Ground state of a quantum graph with one independent loop and five Dirichlet ends

The wires are AB, BC, BD, BE, CF, DF, DG, EH, FI, HJ, IK, IL, KM, CO, EO, HO, IO, KO of length 1. On each, the Hamiltonian is −d²/dx². At an end marked O, ψ = 0. At the vertices A to M, ψ is continuous and its outgoing slopes add up to zero. Bound the lowest level λ₁.

Bounds are rounded outwards (lower ones down, upper ones up), and the tabulated energies are rounded up. Gaps come from the printed bounds.

The total length is 18, and cutting AB, DG, HJ, IL or KM would isolate a part from O, so rearrangement onto an interval with one free end gives λ₁ ≥ π²/1296 ≥ 0.00761.

The torsion function w solves −w″ = 1. Its vertex values, named after the vertices, obey Σ(own − neighbour's)/ℓ = Σℓ/2, summed over a vertex's wires, of lengths ℓ:

2A − 2B = 1
−A + 4B − C − D − E = 2
−2B + 6C − 2F = 3
−2B + 6D − 2F − 2G = 3
−2B + 6E − 2H = 3
−2C − 2D + 6F − 2I = 3
−2D + 2G = 1
−2E + 6H − 2J = 3
−F + 4I − K − L = 2
−2H + 2J = 1
−2I + 6K − 2M = 3
−2I + 2L = 1
−2K + 2M = 1

So (A, B, C, D, E, F, G, H, I, J, K, L, M) = (2057, 1875, 1404, 2197, 1114, 1791, 2379, 921, 1226, 1103, 977, 1408, 1159)/364.

wire | ℓ | w, with x from the first end | maximum | ∫w | ∫w²
AB | 1 | 2057/364 − x²/2 | 5.651 at A | 5.484 | 30.10
BC | 1 | 1875/364 − 289x/364 − x²/2 | 5.151 at B | 4.587 | 21.19
BD | 1 | 1875/364 + 18x/13 − x²/2 | 169/28 at D | 5.677 | 32.29
BE | 1 | 1875/364 − 579x/364 − x²/2 | 5.151 at B | 4.189 | 17.91
CF | 1 | 27/7 + 569x/364 − x²/2 | 4.920 at F | 4.472 | 20.09
DF | 1 | 169/28 − 8x/13 − x²/2 | 169/28 at D | 5.561 | 31.03
DG | 1 | 169/28 + x − x²/2 | 183/28 at G | 6.369 | 40.59
EH | 1 | 557/182 − 11x/364 − x²/2 | 3.060 at E | 2.879 | 8.31
FI | 1 | 1791/364 − 383x/364 − x²/2 | 4.920 at F | 4.228 | 18.07
HJ | 1 | 921/364 + x − x²/2 | 3.030 at J | 2.864 | 8.22
IK | 1 | 613/182 − 67x/364 − x²/2 | 3.368 at I | 3.109 | 9.71
IL | 1 | 613/182 + x − x²/2 | 3.868 at L | 3.701 | 13.72
KM | 1 | 977/364 + x − x²/2 | 3.184 at M | 3.017 | 9.13
CO | 1 | 27/7 − 47x/14 − x²/2 | 27/7 at C | 2.012 | 5.29
EO | 1 | 557/182 − 233x/91 − x²/2 | 3.060 at E | 1.614 | 3.39
HO | 1 | 921/364 − 739x/364 − x²/2 | 2.530 at H | 1.348 | 2.35
IO | 1 | 613/182 − 261x/91 − x²/2 | 3.368 at I | 1.767 | 4.07
KO | 1 | 977/364 − 795x/364 − x²/2 | 2.684 at K | 1.425 | 2.63

For a positive function, the least value of −w″/w is a lower bound (Barta), so λ₁ ≥ 1/max w ≥ 0.1530. As a trial state, w gives λ₁ ≤ ∫w/∫w² ≈ 64.30/278.1, at most 0.2313.

A bound on λ₂ comes from the trace of the Green function. Between vertices it is the inverse R of the conductance matrix, and 364R has the lower triangle

A: 629
B: 265 265
C: 130 130 208
D: 195 195 130 377
E: 106 106 52 78 188
F: 125 125 130 195 50 265
G: 195 195 130 377 78 195 741
H: 53 53 26 39 94 25 39 229
I: 50 50 52 78 20 106 78 10 188
J: 53 53 26 39 94 25 39 229 10 593
K: 25 25 26 39 10 53 39 5 94 5 229
L: 50 50 52 78 20 106 78 10 188 10 94 552
M: 25 25 26 39 10 53 39 5 94 5 229 94 593

Setting ψ = 0 at all vertices lowers no level, and reduces Σ1/λₙ by T = Σℓ(Rᵤᵤ + Rᵤᵥ + Rᵥᵥ)/3 = (1159 + 603 + 837 + 559 + 603 + 837 + 1495 + 511 + 559 + 1051 + 511 + 928 + 1051 + 208 + 188 + 229 + 188 + 229)/1092 = 839/78. It leaves the lowest levels π² and π². So 1/λ₁ ≤ T + 1/π², or λ₁ ≥ 0.09210, and 1/λ₂ ≤ T + 2/π² − 1/0.2313, or λ₂ ≥ 0.15. That fails to clear 0.2313.

Grounding one more vertex (ψ = 0 there) gives a lowest level of at most λ₂. The new torsion function peaks at 177/37 for A, 2.896 for B, 33/8 for C, 2.619 for D, 5.266 for E, 3.330 for F, 3.931 for G, 6.105 for H, 5.138 for I, 6.336 for J, 6.079 for K, 5.989 for L and 6.326 for M. With D grounded it has A = 1907/754, B = 765/377, C = 103/58, E = 683/377, F = 678/377, G = 1/2, H = 1437/754, I = 799/377, J = 907/377, K = 1553/754, L = 1975/754, M = 965/377 and peaks at L, so Barta gives λ₂ ≥ 0.381.

With more digits, the energy of w is 64.305/278.11 ≈ 0.23122, and its variance is 18/278.11 − 0.23122² ≈ 0.01126. Temple's bound is 0.23122 − 0.01126/(0.381 − 0.23122), so λ₁ ≥ 0.1560, above Barta's 0.1530. Each further step solves −v″ = w and replaces w by v. The table gives its energy and variance, and Temple's bound both with λ₂ ≥ 0.381 and with λ₂ ≥ 0.565, which an exact count of levels proves.

step | upper | variance | lower, with 0.381 | with 0.565 | smaller gap/upper | time so far
1 | 0.23123 | 0.01126 | 0.1560 | 0.1974 | 15% | <1 ms
2 | 0.22135 | 0.000502 | 0.2182 | 0.2198 | 0.70% | 4 ms
3 | 0.220385 | 5.23×10⁻⁵ | 0.22005 | 0.22023 | 0.070% | 7 ms
4 | 0.2202797 | 5.8×10⁻⁶ | 0.220243 | 0.220262 | 0.0080% | 9 ms